The dipole moment μ_y of 1,2-oxaborine from density matrices under an energy cap

1,2-Oxaborine, C₄H₅BO, is the planar ring O–BH–CH–CH–CH–CH, numbered 1 to 6 in that order. The ring atoms lie on a circle in the yz plane, with z pointing from its centre to O1 and numbers increasing from +z towards +y, and outside bonds are radial. It has O1–B2 = 1.39, B2–C3 = 1.53, C3–C4 = 1.38, C4–C5 = 1.43, C5–C6 = 1.37, C6–O1 = 1.33, B–H = 1.19 and C–H = 1.09 Å. Ĥ is the Coulomb Hamiltonian of 6 π electrons (36 more are frozen) in 6 orbitals: π₁² π₂² π₃² of Hartree–Fock (RHF) in cc-pVDZ, and the 3 virtual π combinations closest to the STO-3G space. Its rounded integrals define a finite-basis problem, not the continuum one. Energies are in mEh, with totals counted from E(RHF) = −253.974 Eh. The Fock levels are π₁ −606 (66% on O1), π₂ −424 (36% on C4), π₃ −318 (32% on C3), π₄ 184 (30% on C4), π₅ 263 (41% on B2) and π₆ 430 (25% on C3). Percentages are uncertified weights of orbitals on atoms and, below, of vectors in excitations i → a of the RHF determinant (only the largest are listed).

ψ is the lowest of 175 ¹A′ states (in Cs), and A is the dipole moment μ_y, Σqy over all charges q, about the centre of nuclear charge (in D). Operators are projected on these states. Enclose ⟨A⟩ in ψ by semidefinite programs over the 372 elements of the one- and two-electron density matrices, given the electron number N, the spin S and an upper bound U on the energy. Bounds are rounded outwards. Widths are taken from the printed bounds; other table entries, intermediate steps and diagnostics use unrounded values.

The one-electron matrix of A has the rounded eigenvalues −6.09, −5.78, −0.29, 0.1, 5.39, 5.91, and the frozen electrons add −4.70. Filling the unrounded ones from either end with 3 pairs gives A₋ = −29.1 ≤ A ≤ A₊ = 18.1. Shell by shell, RHF gives −4.6984 (frozen electrons) + 2×0.5237 (π₁) + 2×0.8631 (π₂) + 2×0.1738 (π₃) ≈ −1.577. Every state has ⟨O†O⟩ ≥ 0 for O ~ aa (D), a†a† (Q) and a†a (G), and ⟨O†O + OO†⟩ ≥ 0 for aaa (T1) and a†aa (T2). For O ~ a†a that keep its spin and spatial symmetry, the eigenstate ψ also obeys 15 Brillouin equations ⟨[Ĥ, O]⟩ = 0 (B) and, being the lowest, stability, ⟨[O†, [Ĥ, O]]⟩ ≥ 0 (St). So ⟨A⟩ lies between the extremes of A over all density matrices that pass these tests and have ⟨Ĥ⟩ ≤ U; no gap is needed. With U = −53.18, from full CI, verified dual solutions give these intervals, whose widths are in units of 0.137, the distance from RHF's −1.577 to the uncertified true −1.440:
conditions | largest block | seconds | energy ≥ | ⟨A⟩ | width
D and occupations ≤ 2 | 21 | 0.28 | −1274 | [−23.9, 16.4] | 290
DQ | 21 | 0.35 | −168 | [−7.6, 2.0] | 70
DQG | 36 | 0.67 | −59.9 | [−3.0, −0.2] | 20
DQG + B | 36 | 0.74 | −59.9 | [−2.2, −1.0] | 8.8
DQG + T1 + T2 | 216 | 9.5 | −53.32 | [−1.64, −1.25] | 2.8
DQG + T1 + T2 + B | 216 | 8.6 | −53.32 | [−1.52, −1.37] | 1.1

B removes 57% of the DQG width. It cannot raise the energy bound, since the relaxed set is closed under orbital rotations. T1 and T2 take the distance from that bound to U from 6.72 to 0.14, for which a square-root law predicts a width of 2.8×√(0.14/6.72) ≈ 0.40; it is 0.39. Keeping occupations between 0 and 2, DQG + B gives [−2.5, −0.9] without D, [−2.4, −0.8] without Q and [−7.2, −0.1] without G.

On states of this N and S, with the squares O†O sorted by O's spin, the DQG certificates read, with rounded multipliers, A + 3.0 ⪰ 0.103(U − Ĥ) + squares, whose mean in ψ includes 48% from singlet G, 21% from triplet G and 14% from singlet D; and −0.2 − A ⪰ 0.0951(U − Ĥ) + squares, whose mean in ψ includes 50% from singlet G, 17% from triplet G and 16% from singlet Q. DQG's extreme one-electron density matrices (uncertified) differ most in:
element | of A | at the minimum | in ψ | at the maximum
π₃–π₄ | 3.18 | −0.126 | 0.038 | 0.153
π₂–π₅ | 1.71 | −0.060 | −0.031 | 0.026
π₃–π₅ | 0.74 | −0.071 | −0.014 | 0.013
π₁–π₅ | 1.12 | −0.040 | −0.020 | 0.013
The minimum has |⟨[Ĥ, O]⟩| = 120 for the rotation of π₃ into π₄, and a violated doublet T2 condition, led by a†(π₅) a(π₆) a(π₃). The maximum has |⟨[Ĥ, O]⟩| = 120 for the rotation of π₃ into π₄, and a violated doublet T2 condition, led by a†(π₄) a(π₅) a(π₃).

Looser caps give these intervals, beside the extremes over genuine states under the same cap:
cap U | all ¹A′ states (uncertified) | DQG | DQG + B | DQG + B + St
none | – | [−29.1, 18.1] | [−27.7, 16.2] | [−16.1, 7.8]
0 (RHF) | [−5.4, 2.1] | [−5.8, 2.3] | [−3.7, 0.0] | [−3.7, 0.0]
−50.9 (CISD) | [−2.2, −0.7] | [−3.2, 0.0] | [−2.3, −0.9] | [−2.3, −0.9]
−53.18 (full CI) | [−1.483, −1.397] | [−3.0, −0.2] | [−2.2, −1.0] | [−2.2, −1.0]

Under the RHF cap, DQG + B gives a narrower interval than perfect knowledge of which density matrices belong to states would. With no cap, B and St leave 51% of DQG's interval, and B alone 93%. The RHF value, −1.577, is first excluded by DQG + T1 + T2 + B, and that proves that correlation in this space raises ⟨A⟩ by 0.05 to 0.21 D. ⟨A⟩ is negative, as DQG is the first to prove.